Testing a 2-RDM bound against second-order perturbation theory: 6 electrons in 5 orbitals of thymine with its H10–C1–C2–C3 dihedral at 120°

Thymine (C₅H₆N₂O₂, SMILES Cc1c[nH]c(=O)[nH]c1=O, with its heavy atoms numbered from the left), turned about its C1–C2 bond so that the dihedral H10–C1–C2–C3 is 120° (from 121°). Bond lengths in Å: C1–C2 1.49; C2–C3 1.34. We keep 6 electrons in 5 localized RHF/6-31G orbitals, and freeze the other 60. Filled in the mean field: 1 = σ(C1–C2), 2 = p(N4), 3 = π(C2–C3). Empty: 4 = π*(C2–C3), 5 = σ*(C1–C2).

H = Σ h_pq E_pq + ½ Σ (pq|rs)(E_pq E_rs − δ_qr E_ps), where E_pq = a_p†a_q + b_p†b_q, and a and b annihilate up and down electrons. Our bounds are for this finite model, defined by these rounded integrals, with h_pq = h_qp, (pq|rs) = (qp|rs) = (rs|pq) and all others zero. All energies are in millihartree.
h11 = −2567, h22 = −1985, h33 = −2144, h44 = −1836, h55 = −1576, h15 = 215, h23 = −67, h24 = 47, h34 = −117
(11|11) = 695, (11|22) = 179, (11|33) = 383, (11|44) = 370, (11|55) = 640, (22|22) = 586, (22|33) = 257, (22|44) = 313, (22|55) = 179, (33|33) = 440, (33|44) = 443, (33|55) = 376, (44|44) = 484, (44|55) = 367, (55|55) = 639
(12|12) = 1, (13|13) = 21, (14|14) = 19, (15|15) = 153, (23|23) = 9, (24|24) = 39, (25|25) = 1, (34|34) = 125, (35|35) = 14, (45|45) = 17
(11|15) = −17, (11|23) = −18, (11|24) = −39, (11|34) = 106, (22|15) = −26, (22|23) = 13, (22|24) = 86, (22|34) = −52, (33|15) = −81, (33|23) = 5, (33|24) = −43, (33|34) = 22, (44|15) = −81, (44|23) = 16, (44|24) = −38, (44|34) = −19, (55|15) = −4, (55|23) = −17, (55|24) = −38, (55|34) = 104
(12|13) = −4, (12|14) = −4, (12|25) = −1, (12|35) = 3, (12|45) = 3, (13|14) = 19, (13|25) = 3, (13|35) = −15, (13|45) = −17, (14|25) = 3, (14|35) = −15, (14|45) = −17, (15|23) = 5, (15|24) = 11, (15|34) = −38, (23|24) = −4, (23|34) = −29, (24|34) = −1, (25|35) = −2, (25|45) = −3, (35|45) = 15

To see why a bound on the energy E of the lowest singlet is loose, we weaken the correlation. Let F = Σ ε_p n_p, where ε is the diagonal of the Fock matrix, and replace H by F + λ(H − F). Does the bound get the energy right to second order in λ, and which conditions make it do so? The variational 2-RDM (two-electron reduced density matrix) lower bound, or bootstrap, is a semidefinite program. Its unknowns are the one- and two-body moments (expectation values), and it minimizes ⟨H⟩ under conditions that the true state meets. The moments that it finds, the minimizer, need not be those of any state. They can be taken real, and averaged over spin rotations and the changes of orbitals' signs that leave H unchanged. We start with the sum rules ⟨N⟩ = 6, ⟨E_pq N⟩ = 6⟨E_pq⟩ and ⟨S²⟩ = 0, and with ⟨O†O⟩ ≥ 0 for every O that removes two electrons (the P condition), adds two (Q) or moves one (G). At each step we try further conditions, shortlist them by their results, and from that list keep the cheapest that gains at least half as much as the best, as λ → 0 when we aim at weak coupling and otherwise at λ = 1. But if we aim at weak coupling and some get the second order right, we keep the cheapest of those.

For orbital 1, say, α1 = a1†a1, β1 = b1†b1, α1′ = 1 − α1, n1 = E11, m1 = 2 − n1, S1 is its spin, and z1 and s1 project on zero and single occupation. A configuration lists the number of electrons in each orbital. The upper bound comes from a trial state, here the lowest singlet eigenvector, at −8492.884. Its main configurations, with their weights rounded down, are 22200 96.6%, 22020 2.3%, 02202 0.59%, 12111 0.17%, 20220 0.07%, 21120 0.02%. Numbers are computed in floating point unless they are called proved. Proved bounds are rounded outwards. Unproved energies and gains can be off by 1 in their last digit, as we round them so that they add up. Working uses the printed numbers, an expectation value given without working uses the unrounded moments, and a 0 may be a small number rounded.

The ε_p = h_pp + Σ_i [2(pp|ii) − (pi|pi)], summed over filled i, are −770, −537, −454, 233 and 646. The mean-field determinant has ⟨H⟩ = −8457.
Second-order perturbation theory lowers the energy by λ² times the sum over excitations of a squared matrix element divided by the rise in F. That is 125²/1374 ≈ 11.37 for 33→44, 153²/2832 ≈ 8.27 for 11→55, 4(15² − (−15)·(−38) + 38²)/2103 ≈ 2.09 for 13→45, 39²/1540 ≈ 0.99 for 22→44, 19²/2006 ≈ 0.18 for 11→44, 4(3² − 3·11 + 11²)/2186 ≈ 0.18 for 12→45, 14²/2200 ≈ 0.09 for 33→55 and 0.03 for the rest, which add up to 23.20.

At λ = 1, ½ and ¼, the lowest singlet's energy less the determinant's, divided by λ², is −35.884, −28.041 and −25.365. The gaps that P, Q and G leave, divided by λ², are 1.289, 0.911 and 0.788. Their limit as λ → 0 comes from another semidefinite program, for the first- and second-order changes in the moments, and is 0.690. It isn't zero, so P, Q and G get even the second-order energy wrong.

Step 1. We aim at weak coupling, and look at λ = ¼, with the lowest eigenvector there as the trial state. We show a few of the moments, rounded, in units of 10⁻⁵. We mostly pick ones that differ a lot from the trial state's, or that a test below depends on.
moment | meaning | trial state | minimizer
z1 | σ(C1–C2) empty | 22 | 25
m1m3 | holes in σ(C1–C2) times holes in π(C2–C3) | 7 | 18
m1n4 | holes in σ(C1–C2) times electrons in π*(C2–C3) | 10 | 20
m1n5 | holes in σ(C1–C2) times electrons in σ*(C1–C2) | 93 | 102
n4n5 | electrons in π*(C2–C3) times electrons in σ*(C1–C2) | 8 | 20
E43² | a pair from π(C2–C3) to π*(C2–C3) | −5076 | −5179
E51² | a pair from σ(C1–C2) to σ*(C1–C2) | −2930 | −3075
Against the trial state, the minimizer changes the terms of H that move no electrons by +0.050. Among the others, it saves most on moving a pair from σ(C1–C2) to σ*(C1–C2) (−0.055), then a pair from π(C2–C3) to π*(C2–C3) (−0.032).

To leading order, a double excitation's probability is the square of its amplitude, the moment that moves two electrons from given filled to given empty spin orbitals. So the sum of those squares, divided by half the number of excited electrons, should be at most 1 to that order. It is 0.999 in the trial state and 1.028 in the minimizer, which gets more amplitude than it pays for in excited electrons.

To find the numbered tests, we scan thousands of simple inequalities at the minimizer, and pick a few that it breaks, favouring short ones with a large estimated gain.

(1) W = 5 S1·S5 − 3 S1·S4 vanishes unless σ(C1–C2) has an unpaired electron. If only orbital 5 has one too, W ≥ −15/4, and if only 4 has, W ≥ −¾. If both have, W is ½ in the quartet and −4 or 3 in the doublets. So W ≥ −4 s1.
⟨4 s1 + 5 S1·S5 − 3 S1·S4⟩ = 4(4) + 5(−3) − 3(2) = −5, which is impossible. The trial state gives 3.4. Mixing in 5/8.4 ≈ 60% of the trial state would repair it, so alone it can close at most that much of the gap.

Erdahl's T2 condition is ⟨O†O + OO†⟩ ≥ 0 for any sum O of products of a creator followed by two annihilators. The three-body terms cancel.
(2) This tests the amplitude for moving a pair from σ(C1–C2) to π(C2–C3) with the T2 operators u = a3†a1a5, v = b1†b3a5 and w = b4†a5b5, writing (u,v) for ⟨u†v + vu†⟩.
(u,u) = ⟨α1α3′α5 + α1′α3α5′⟩ = ⟨α1′ − α1′α3′ − α1′α5 + α3′α5⟩ = 27 − 4 − 27 + 4 = 0
(v,v) = ⟨β1′β3α5 + β1β3′α5′⟩ = ⟨β3′ − β1′β3′ + β1′α5 − β3′α5⟩ = 70 − 4 + 24 − 5 = 85
(w,w) = ⟨β4′α5β5 + β4α5′β5′⟩ = ⟨β4 − β4α5 − β4β5 + α5β5⟩ = 75 − 6 − 4 + 24 = 89
(u,v) = ⟨a3†b3†b1a1⟩ = 11
(u,w) = ⟨−a3†b5†b4a1⟩ = −11
(v,w) = ⟨−b1†b5†b4b3⟩ = 0
For O = 10u − v + w, (O,O) = 100(0) + 85 + 89 − 20(11) + 20(−11) − 2(0) = −266, which is impossible. The trial state gives 16.2.

T1 is like T2, but for products of three annihilators. T2′ extends T2 by letting each of its two squares add its own single annihilators, on any of the same orbitals, to O. Braces limit O to some orbitals. Three sets in braces give the orbitals for each of O's three factors. Doublet or quartet limits O to that spin.
A condition's cost is its number of Lagrange multipliers: one for an equation or inequality, and r(r + 1)/2 for each spin block with r rows, which makes 1000 for P, Q and G.
Several candidates are chosen in advance, with each factor on all the filled or all the empty orbitals. They include two blocks of T2′ that we already expect, together, to get the second order right. To search for good orbitals for another condition, we estimate the gains of many choices at the λ that we look at, solve with up to three of the most promising, and list the best at that λ. Other candidates may just take the orbitals of a numbered test. In all we solve with 19 conditions, and list 13.
condition | cost | gap/λ² at 1 | at ½ | at ¼ | as λ → 0
(1) alone | 1 | 1.249 | 0.884 | 0.762 | 0.665
(2) alone | 1 | 0.681 | 0.317 | 0.253 | 0.249
T1 on {1,2,3}{4,5}{4,5} | 84 | 0.676 | 0.403 | 0.329 | 0.291
T1 on {1,2,3}{1,2,3}{4,5} | 192 | 0.471 | 0.214 | 0.163 | 0.172
T2 on {4,5}†{1,2,3}{1,2,3} | 192 | 1.289 | 0.911 | 0.788 | 0.690
T1 on {1,3,4,5} | 220 | 0.205 | 0.147 | 0.149 | 0.167
T2′ on {1,2,3}†{4,5}{4,5} | 259 | 0.599 | 0.275 | 0.175 | 0.106
quartet T2 on {1,3,4,5} | 300 | 0.162 | 0.065 | 0.052 | 0.052
T2′ on {1,3}†{1,3}{4,5} | 336 | 0.386 | 0.167 | 0.120 | 0.104
T2′ on {4,5}†{1,2,3}{1,2,3} | 427 | 0.646 | 0.290 | 0.187 | 0.119
T2 on {1,3,4,5}†{1,5}{4,5} | 484 | 0.264 | 0.150 | 0.123 | 0.108
T2′ on {1,2,3}†{4,5}{4,5} plus T2′ on {4,5}†{1,2,3}{1,2,3} | 686 | 0.406 | 0.147 | 0.065 | 0.000
doublet T1 | 820 | 0.088 | 0.016 | 0.004 | 0.000
The cheapest that gets the second order right, to these digits, is T2′ on {1,2,3}†{4,5}{4,5} plus T2′ on {4,5}†{1,2,3}{1,2,3}. We keep T2′ on {1,2,3}†{4,5}{4,5} plus T2′ on {4,5}†{1,2,3}{1,2,3}.

Step 2. We aim at full strength, and look at λ = 1.
moment | meaning | trial state | minimizer
m1n5 | holes in σ(C1–C2) times electrons in σ*(C1–C2) | 2664 | 2823
m3n5 | holes in π(C2–C3) times electrons in σ*(C1–C2) | 260 | 692
n4n5 | electrons in π*(C2–C3) times electrons in σ*(C1–C2) | 266 | 728
S4·S5 | spin correlation of π*(C2–C3) and σ*(C1–C2) | −126 | −22
E51E43 | electrons from σ(C1–C2) to σ*(C1–C2) and from π(C2–C3) to π*(C2–C3) | 5931 | 6411
Against the trial state, the minimizer changes the terms of H that move no electrons by +0.83. Among the others, it saves most on moving two electrons from σ(C1–C2) and π(C2–C3) to π*(C2–C3) and σ*(C1–C2) (−0.37), then a pair from σ(C1–C2) to π*(C2–C3) (−0.18), then an electron from π(C2–C3) to π*(C2–C3) (−0.17).
With K = n4 + n5 electrons excited, ⟨K(K − 1)⟩/⟨K⟩ would be 1 for double excitations alone. It is 1.02 in the trial state and 1.18 in the minimizer, whose excitations come in larger bunches.

(3) This tests the amplitude for moving two electrons from σ(C1–C2) and π*(C2–C3) to π(C2–C3) and σ*(C1–C2) with the T1 operators u = a1b3a5, v = a1a3b5 and w = a1b1a4.
(u,u) = ⟨α1β3α5 + α1′β3′α5′⟩ = ⟨α5 + α1′β3′ − α1′α5 − β3′α5⟩ = 739 + 173 − 726 − 178 = 8
(v,v) = ⟨α1α3β5 + α1′α3′β5′⟩ = ⟨β5 + α1′α3′ − α1′β5 − α3′β5⟩ = 739 + 154 − 686 − 178 = 29
(w,w) = ⟨α1β1α4 + α1′β1′α4′⟩ = ⟨α4 + α1′β1′ − α1′α4 − β1′α4⟩ = 2654 + 652 − 198 − 170 = 2938
(u,v) = ⟨−a3†b5†b3a5⟩ = 10
(u,w) = ⟨a5†b3†b1a4⟩ = 427
(v,w) = ⟨−a3†b5†b1a4⟩ = 157
For O = 7u + 2v − w, (O,O) = 49(8) + 4(29) + 2938 + 28(10) − 14(427) − 4(157) = −2880, which is impossible. The trial state gives 470.

(4) X = α1′ + β1′ − α5 takes integer values, so X(X − 1) ≥ 0.
⟨½X(X − 1)⟩ = ⟨α5 + α1′β1′ − α1′α5 − β1′α5⟩ = 739 + 652 − 726 − 686 = −21, which is impossible. The trial state gives 11.5.

We can ask that a few orbitals have a positive reduced density matrix, with only the electron numbers and spins that the other orbitals can complete. Its higher moments are new unknowns, shared with any other condition on those orbitals.
We solve with 7 conditions, and list 6.
condition | cost | gap/λ² at 1 | at ½ | at ¼ | as λ → 0
density matrix of {1,5} | 15 | 0.392 | 0.143 | 0.062 | 0.000
T1 on {1,2,3}{1,2,3}{4,5} | 192 | 0.259 | 0.078 | 0.033 | 0.000
T1 on {1,3,4,5} | 220 | 0.114 | 0.028 | 0.011 | 0.000
density matrix of {1,3,4,5} | 475 | 0.033 | 0.007 | 0.002 | 0.000
T2 on {1,2,3}†{1,2,3}{4,5} | 837 | 0.227 | 0.052 | 0.017 | 0.000
all of T1 | 875 | 0.071 | 0.013 | 0.003 | 0.000
We keep T1 on {1,3,4,5}.

At λ = 1 the gap is now 0.114, and the error in the second-order energy has gone from 0.690 to 0.000. Leaving out each addition in turn would lose 0.091 and 0.292 at λ = 1. For comparison, P, Q and G would leave 0.088 with all of T1 at a cost of 875, or 0.007 with all of T2′ at a cost of 10455.

For the conditions that we kept, the Lagrange multipliers write H as a constant plus terms with nonnegative expectation values (a sum-of-squares certificate, too long to print). Rounding them and the trial state, checking in exact arithmetic and rounding the result outwards proves −8492.998 ≤ E ≤ −8492.883.
Evaluating the certificate in the trial state shows where the remaining gap is, rounded so as to add up: 0.003 in P, 0.013 in Q, 0.078 in G, 0.007 in T2′ on {1,2,3}†{4,5}{4,5} plus T2′ on {4,5}†{1,2,3}{1,2,3} and 0.013 in T1 on {1,3,4,5}.